Weighted Anderson clusters for the spin-(3/2, ½, ½) Heisenberg diamond chain

Each cell n ∈ ℤ has spins aₙ, bₙ and cₙ of lengths 3/2, ½ and ½ (ħ = 1), and

H = Σₙ [aₙ·bₙ + aₙ·cₙ + bₙ·aₙ₊₁ + cₙ·aₙ₊₁ − 0.25 bₙ·cₙ].

Bound the ground-state energy per cell, e, by sharing each coupling among its copies in a finite cluster, equally and then optimally.

Gaps and percentage ranges come from the printed, rounded bounds, and the ranges are rounded outwards (lower ends down, upper ends up).

If the translates of K add up to H, then e is at least K's lowest level. All bounds are verified and rounded outwards. On the consecutive sites a₁, b₁, c₁, a₂ (written a₁…a₂), equal shares give

K = a₁·b₁ + a₁·c₁ + b₁·a₂ + c₁·a₂ − (1/4) b₁·c₁.

For total spin 2, with a₁ + b₁ and a₁ + b₁ + c₁ of lengths (1, ½), (1, 3/2), (2, 3/2) or (2, 5/2), the matrix is [[−49/16, 5/4, √15/4, 0], [5/4, −23/32, −29√15/160, 3√35/20], [√15/4, −29√15/160, −57/160, 3√21/20], [0, 3√35/20, 3√21/20, 11/80]]. The sectors of K begin at −2.0625 for total spin 0 (2 multiplets), −3.0625 for 1 (4), −4.0625 for 2 (4), −1.0625 for 3 (3) and 2.9375 for 4 (1). So e ≥ −4.0625.

On a₁…a₃, equal shares give

K = (1/2) (a₁·b₁ + a₂·b₂ + a₁·c₁ + a₂·c₂ + b₁·a₂ + b₂·a₃ + c₁·a₂ + c₂·a₃) − (1/8) (b₁·c₁ + b₂·c₂).

The lowest sectors of K begin at −3.413 for total spin ½ (29 multiplets), −3.722 for 3/2 (46), −3.999 for 5/2 (45) and −2.781 for 7/2 (32). So e ≥ −3.999.

The lowest multiplet has ⟨a₁·b₁⟩ = −1.03 and ⟨a₂·b₂⟩ = −0.94; ⟨a₁·c₁⟩ = −1.03 and ⟨a₂·c₂⟩ = −0.94; ⟨b₁·a₂⟩ = −0.94 and ⟨b₂·a₃⟩ = −1.03; ⟨c₁·a₂⟩ = −0.94 and ⟨c₂·a₃⟩ = −1.03. To first order, moving part of a positive coupling to a copy with a higher mean raises the level. Optimizing and rounding gives

K = 0.45 a₁·b₁ + 0.55 a₂·b₂ + 0.45 a₁·c₁ + 0.55 a₂·c₂ + 0.55 b₁·a₂ + 0.45 b₂·a₃ + 0.55 c₁·a₂ + 0.45 c₂·a₃ − 0.125 b₁·c₁ − 0.125 b₂·c₂.

The lowest sectors of K begin at −3.452 for total spin ½, −3.729 for 3/2, −3.989 for 5/2 and −2.828 for 7/2. So e ≥ −3.989.

Matrix-product states of bond dimension χ give e ≤ −3.617 (χ = 2), −3.908 (χ = 4), −3.923 (χ = 8) and −3.924 (χ = 16 to 48). For 10 of the 19 clusters tried, picked by their results, the table has the lower bound with equal shares, that level's total spin, and the bound with optimized shares. A gap is the distance to −3.924 as a fraction of |e| ≈ 3.924.

cluster | spins | states | equal shares | total spin | gap | optimized | gap | time
a₁…a₂ | 4 | 64 | −4.0625 | 2 | 3.5% | −4.0625 | 3.5% | 0.02 s
a₁…b₂ | 5 | 128 | −4.154 | 3/2 | 5.9% | −4.0625 | 3.5% | 0.04 s
a₁…c₂ | 6 | 256 | −4.190 | 1 | 6.8% | −4.0625 | 3.5% | 0.05 s
a₁…a₃ | 7 | 1024 | −3.999 | 5/2 | 1.9% | −3.989 | 1.7% | 0.09 s
b₁…c₃ | 8 | 1024 | −4.384 | 0 | 12% | −4.063 | 3.5% | 0.2 s
a₁…b₃ | 8 | 2048 | −4.062 | 2 | 3.5% | −3.988 | 1.6% | 0.2 s
c₁…a₄ | 8 | 2048 | −4.062 | 2 | 3.5% | −3.988 | 1.6% | 0.2 s
a₁…c₃ | 9 | 4096 | −4.092 | 3/2 | 4.3% | −3.988 | 1.6% | 0.4 s
a₁…a₄ | 10 | 16384 | −3.975 | 3 | 1.3% | −3.962 | 0.97% | 0.8 s
b₁…c₄ | 11 | 16384 | −4.202 | ½ | 7.1% | −3.988 | 1.6% | 5 s

So −3.962 ≤ e ≤ −3.924. The lower bound comes from the row a₁…a₄, whose shares are listed below. The cluster b₁…c₃, which cuts a₁·b₁, a₁·c₁ on the left and b₃·a₄, c₃·a₄ on the right, leaves an optimized gap of 0.139, which is 2.2 times the 0.064 of a₁…b₃, which cuts b₀·a₁, c₀·a₁ on the left and a₃·c₃, b₃·a₄, b₃·c₃ on the right. On a₁…b₃ optimizing gains 0.074. With the rest kept equal, reweighting aₙ·bₙ, aₙ·cₙ, bₙ·aₙ₊₁ and cₙ·aₙ₊₁ alone recovers over 99.9% of the unrounded gain; bₙ·cₙ alone, under 0.1%.

On a₁…a₄, the rounded shares below, listed from left to right, prove e ≥ −3.962. At the optimum, some state of the lowest level gives all copies of a term one mean. The means are uncertified.

term | copies' means at equal shares | new shares | common mean at the optimum | trial state
aₙ·bₙ | −1.03, −0.97, −0.94 | 0.22, 0.48, 0.3 | −0.975 | −0.965
aₙ·cₙ | −1.03, −0.97, −0.94 | 0.22, 0.48, 0.3 | −0.975 | −0.965
bₙ·aₙ₊₁ | −0.94, −0.97, −1.03 | 0.3, 0.48, 0.22 | −0.975 | −0.965
cₙ·aₙ₊₁ | −0.94, −0.97, −1.03 | 0.3, 0.48, 0.22 | −0.975 | −0.965
bₙ·cₙ | 0.25, 0.25, 0.25 | −0.08, −0.09, −0.08 | 0.250 | 0.250

The classical energy is −3.0625, so fluctuations deepen it by 28.1 to 29.4%. Linear spin-wave theory gives −3.8906, above [−3.962, −3.924].

With coupling J on bₙ·cₙ, the cluster a₁…a₃ has these rounded best shares. The upper bounds use χ ≤ 16.

J | equal-share bound | shares of aₙ·bₙ | aₙ·cₙ | bₙ·aₙ₊₁ | cₙ·aₙ₊₁ | bₙ·cₙ | e ≥ | e ≤
−0.125 | −3.968 | 0.45, 0.55 | 0.45, 0.55 | 0.55, 0.45 | 0.55, 0.45 | −0.0625, −0.0625 | −3.958 | −3.893
−0.375 | −4.031 | 0.45, 0.55 | 0.45, 0.55 | 0.55, 0.45 | 0.55, 0.45 | −0.1875, −0.1875 | −4.020 | −3.955
−0.5 | −4.062 | 0.45, 0.55 | 0.45, 0.55 | 0.55, 0.45 | 0.55, 0.45 | −0.25, −0.25 | −4.052 | −3.986
−0.75 | −4.124 | 0.45, 0.55 | 0.45, 0.55 | 0.55, 0.45 | 0.55, 0.45 | −0.375, −0.375 | −4.114 | −4.049